The saturation field of a Heisenberg magnet on the infinite diamond lattice

Site i has spin sᵢ and spin vector Sᵢ (ħ = 1), for which its name also stands. Letters name the sites of a cell, subscripts give the cell's coordinates, and H is the sum of h over all translations. When −BΣᵢ Sᵢᶻ is added, the fully polarized state is a ground state exactly when B ≥ B*. Enclose B* for
  (a) h = 3a₀₀₀·b₀₀₀ + 2a₁₀₀·b₀₀₀ + 2a₀₁₀·b₀₀₀ + 2a₀₀₁·b₀₀₀, with all spins 1
  (b) h = a₀₀₀·b₀₀₀ + a₁₀₀·b₀₀₀ + a₀₁₀·b₀₀₀ + a₀₀₁·b₀₀₀, with all spins 1/2
  (c) h = 3a₀₀₀·b₀₀₀ + 2a₁₀₀·b₀₀₀ + 2a₀₁₀·b₀₀₀ + 2a₀₀₁·b₀₀₀, with all spins 1/2
  (d) h = a₀₀₀·b₀₀₀ + 2a₁₀₀·b₀₀₀ + 2a₀₁₀·b₀₀₀ + 2a₀₀₁·b₀₀₀, with all spins 3/2

(a) Put nᵢ = sᵢ − Sᵢᶻ ≥ 0 and let J be the couplings. Counted from the polarized state, the energy is Σ Jnᵢnⱼ + Σ (B − Σⱼ Jsⱼ)nᵢ plus the transverse exchange. With |A|² = A†A, that exchange is the cross part of W/2, where
  W = 3|a₀₀₀⁺ + b₀₀₀⁺|² + 2|b₀₀₀⁺ + a₁₀₀⁺|² + 2|b₀₀₀⁺ + a₀₁₀⁺|² + 2|b₀₀₀⁺ + a₀₀₁⁺|² + translates.
The rest of W is Σ κᵢSᵢ⁻Sᵢ⁺, and Sᵢ⁻Sᵢ⁺ = nᵢ(2sᵢ + 1 − nᵢ) ≤ 2sᵢnᵢ. Both W and Σ Jnᵢnⱼ are nonnegative and can be dropped. So no number of flips lowers the energy once B ≥ Σⱼ Jsⱼ + κᵢsᵢ at every site:
site | Σⱼ Jsⱼ | κᵢ | field
a | 9 | 3 + 2 + 2 + 2 = 9 | 18
b | 9 | 3 + 2 + 2 + 2 = 9 | 18
So B* ≤ 18.

One magnon, made by Σ uᵢSᵢ⁻, lowers the energy if B < Σ Jsᵢsⱼ(uᵢ − uⱼ)²/Σ sᵢuᵢ². With u = (1, −1) in every cell,
  B* ≥ [9·2²]/[2·1²] = 18. The bounds meet, so B* = 18.

(b) Now
  W = |a₀₀₀⁺ + b₀₀₀⁺|² + |b₀₀₀⁺ + a₁₀₀⁺|² + |b₀₀₀⁺ + a₀₁₀⁺|² + |b₀₀₀⁺ + a₀₀₁⁺|² + translates.
It is enough that B reach these fields:
site | Σⱼ Jsⱼ | κᵢ | field
a | 2 | 1 + 1 + 1 + 1 = 4 | 4
b | 2 | 1 + 1 + 1 + 1 = 4 | 4
So B* ≤ 4.

With u = (1, −1) in every cell,
  B* ≥ [2²]/[1²] = 4. The bounds meet, so B* = 4.

(c) Now
  W = 3|a₀₀₀⁺ + b₀₀₀⁺|² + 2|b₀₀₀⁺ + a₁₀₀⁺|² + 2|b₀₀₀⁺ + a₀₁₀⁺|² + 2|b₀₀₀⁺ + a₀₀₁⁺|² + translates.
It is enough that B reach these fields:
site | Σⱼ Jsⱼ | κᵢ | field
a | 9/2 | 3 + 2 + 2 + 2 = 9 | 9
b | 9/2 | 3 + 2 + 2 + 2 = 9 | 9
So B* ≤ 9.

With u = (1, −1) in every cell,
  B* ≥ [(9/4)·2²]/[1²] = 9. The bounds meet, so B* = 9.

(d) Now
  W = |a₀₀₀⁺ + b₀₀₀⁺|² + 2|b₀₀₀⁺ + a₁₀₀⁺|² + 2|b₀₀₀⁺ + a₀₁₀⁺|² + 2|b₀₀₀⁺ + a₀₀₁⁺|² + translates.
It is enough that B reach these fields:
site | Σⱼ Jsⱼ | κᵢ | field
a | 21/2 | 1 + 2 + 2 + 2 = 7 | 21
b | 21/2 | 1 + 2 + 2 + 2 = 7 | 21
So B* ≤ 21.

With u = (1, −1) in every cell,
  B* ≥ [(63/4)·2²]/[3·1²] = 21. The bounds meet, so B* = 21.